Building a superpotential for the soft-core Coulomb potential, one function at a time

In the continuum in three dimensions, H = −½∇² + V(r) in atomic units, with V(r) = −1/√(r² + 0.25). Bound the lowest level E with ℓ = 0 and with ℓ = 1 by factorizing H. Errors are relative to the binding energy.

Bounds are rounded outwards (lower ones down, upper ones up). Errors come from the printed numbers, unless stated otherwise.

For ℓ = 0 and any φ(r), let A = d/dr − 1/r + φ. On reduced radial functions H = ½A†A + L, where L = V + ½(φ′ + 2φ/r − φ²), so E ≥ inf L (Barta), as A†A ≥ 0. If the solution of Au = 0 has a finite norm and energy, it gives the upper bound ⟨L⟩. Maximizing inf L is a convex problem. Of 27 candidate terms, each step adds the one that does best and can be rounded and proved in interval arithmetic, with near ties going to the shorter formula. A few of the others, picked by rank, are compared with it, using unrounded and uncertified optima. The tables give each step's bounds, L at a few radii, and the time to round and prove the lower bound. Errors are measured from the middle of the node count's interval.

1. Alone, r/√(0.25 + r²) leaves an error of 9.2%. Using a constant instead would make it 2.1 times as large, and using r e^(−0.5r) instead would make it 2.3 times as large. With φ = 0.8r/√(0.25 + r²), L = 0.2/√(0.25 + r²) − 0.32r²/(0.25 + r²) − 0.4r²/(0.25 + r²)^(3/2) ≥ −0.39, tightest at r ≈ 1.6. Here u = r exp(−0.8√(0.25 + r²)).
2. Adding r/√(1 + r²) removes 88% of the error. That gain would be 95% as large with r/(0.25 + r²), under 1% with 1/√r and under 1% with a constant. With φ = 0.31r/√(0.25 + r²) + 0.481r/√(1 + r²), L = −0.535/√(0.25 + r²) + 0.7215/√(1 + r²) − 0.04805r²/(0.25 + r²) − 0.14911r²/√(0.25 + 1.25r² + r⁴) − 0.1156805r²/(1 + r²) − 0.155r²/(0.25 + r²)^(3/2) − 0.2405r²/(1 + r²)^(3/2) ≥ −0.361, tightest at r ≈ 0.35 and 1.9. Here u = r exp(−0.481√(1 + r²) − 0.31√(0.25 + r²)).
3. Adding r e^(−r) removes 85% of the error. That gain would be 95% as large with r/√(25 + r²), 1.1% with a constant and under 1% with 1/(2 + r). With φ = 0.38r/√(0.25 + r²) + 0.4316r/√(1 + r²) − 0.0754r e^(−r), φ′ = 0.76/(1 + 4r²)^(3/2) + 0.4316/(1 + r²)^(3/2) + 0.0754(r − 1)e^(−r) and L ≥ −0.35771, tightest at r ≈ 0.72 and 2.4.
4. Adding r/(0.25 + r²) removes 62% of the error. That gain would be 68% as large with r e^(−4r²). With φ = 0.48r/√(0.25 + r²) + 0.3382r/√(1 + r²) − 0.0688r e^(−r) − 0.03357r/(0.25 + r²), φ′ = 0.96/(1 + 4r²)^(3/2) + 0.3382/(1 + r²)^(3/2) + 0.0688(r − 1)e^(−r) + 0.13428(1 + 2r)(2r − 1)/(1 + 4r²)² and L ≥ −0.35735, tightest at r ≈ 0.70, 1.4 and 3.0.
5. Adding a constant removes 36% of the error. That gain would be about as large with e^(−2r). With φ = 0.52r/√(0.25 + r²) + 0.3r/√(1 + r²) − 0.065r e^(−r) − 0.0479r/(0.25 + r²) + 0.00092, φ′ = 1.04/(1 + 4r²)^(3/2) + 0.3/(1 + r²)^(3/2) + 0.065(r − 1)e^(−r) + 0.1916(1 + 2r)(2r − 1)/(1 + 4r²)² and L ≥ −0.35727, tightest at r ≈ 0.55, 1.4 and 3.2.

A validated node count gives −0.357125774 < E < −0.357125773.
step | lower | error | upper | error | L(0.3) | L(0.97) | L(1.8) | L(3.1) | L(6) | time
1 | −0.39 | 9.2% | −0.3547 | 0.68% | 0.077 | −0.359 | −0.389 | −0.372 | −0.351 | 20 ms
2 | −0.361 | 1.1% | −0.357088 | 0.011% | −0.3601 | −0.3546 | −0.3609 | −0.3556 | −0.3411 | 50 ms
3 | −0.35771 | 0.16% | −0.3571239 | 0.00052% | −0.3419 | −0.35738 | −0.35766 | −0.35760 | −0.35321 | 90 ms
4 | −0.35735 | 0.063% | −0.35712519 | 0.00016% | −0.35216 | −0.35726 | −0.35730 | −0.35734 | −0.35426 | 0.1 s
5 | −0.35727 | 0.040% | −0.35712538 | 0.00011% | −0.35653 | −0.35713 | −0.35719 | −0.35726 | −0.35465 | 0.2 s

Refitting without one term multiplies the final unrounded error by 16 (r/√(0.25 + r²)), 6.8 (r/√(1 + r²)), 12 (r e^(−r)), 4.3 (r/(0.25 + r²)) and 1.6 (a constant). At step 5 the dual optimum (uncertified), the lowest-energy distribution that these terms can't rule out, puts probabilities 0.003, 0.091, 0.521 and 0.385 at r ≈ 0.136, 0.514, 1.39 and 3.21. Its ⟨r⟩ ≈ 2.01 and ⟨V⟩ ≈ −0.604 compare with the true 2.04 and −0.604.

For ℓ = 1, L = V + ½(φ′ + 4φ/r − φ²).

1. Alone, a constant leaves an error of 1.9%. Using 1/(20 + r) instead would make it 5.6 times as large, and using e^(−0.05r) instead would make it 6.4 times as large. With φ = 0.49, L = 0.98/r − 0.12005 − 1/√(0.25 + r²) ≥ −0.1232, tightest at r ≈ 4.3. Here u = r² exp(−0.49r).
2. Adding r/√(1 + r²) removes 85% of the error. That gain would be 79% as large with e^(−0.5r). With φ = 0.192 + 0.2952r/√(1 + r²), L = 0.384/r − 0.018432 − 1/√(0.25 + r²) + 0.738/√(1 + r²) − 0.0566784r/√(1 + r²) − 0.04357152r²/(1 + r²) − 0.1476r²/(1 + r²)^(3/2) ≥ −0.12123, tightest at r ≈ 4.5. Here u = r² exp(−0.192r − 0.2952√(1 + r²)).
3. Adding r/(4 + r²) removes 83% of the error. That gain would be 96% as large with r e^(−0.5r). With φ = 0.214 + 0.2773r/√(1 + r²) − 0.0263r/(4 + r²), φ′ = 0.2773/(1 + r²)^(3/2) + 0.0263(2 + r)(r − 2)/(4 + r²)² and L ≥ −0.120945, tightest at r ≈ 3.0.

A validated node count gives −0.120886647 < E < −0.120886645.
step | lower | error | upper | error | L(1) | L(2.9) | L(4.9) | L(7.5) | L(10) | time
1 | −0.1232 | 1.9% | −0.12071 | 0.15% | −0.0345 | −0.1219 | −0.1231 | −0.1224 | −0.1219 | 10 ms
2 | −0.12123 | 0.28% | −0.12088565 | 0.00082% | −0.12106 | −0.12078 | −0.12122 | −0.12089 | −0.12055 | 40 ms
3 | −0.120945 | 0.048% | −0.12088574 | 0.00075% | −0.11928 | −0.120945 | −0.120945 | −0.120938 | −0.120920 | 80 ms

At step 3 the dual optimum (uncertified), the lowest-energy distribution that these terms can't rule out, puts probabilities 0.097, 0.099 and 0.804 at r ≈ 1.64, 2.73 and 5.61. Its ⟨r⟩ ≈ 4.94 and ⟨V⟩ ≈ −0.235 compare with the true 5.20 and −0.235.

These factorizations alone put the excitation energy between 0.23618 and 0.23639.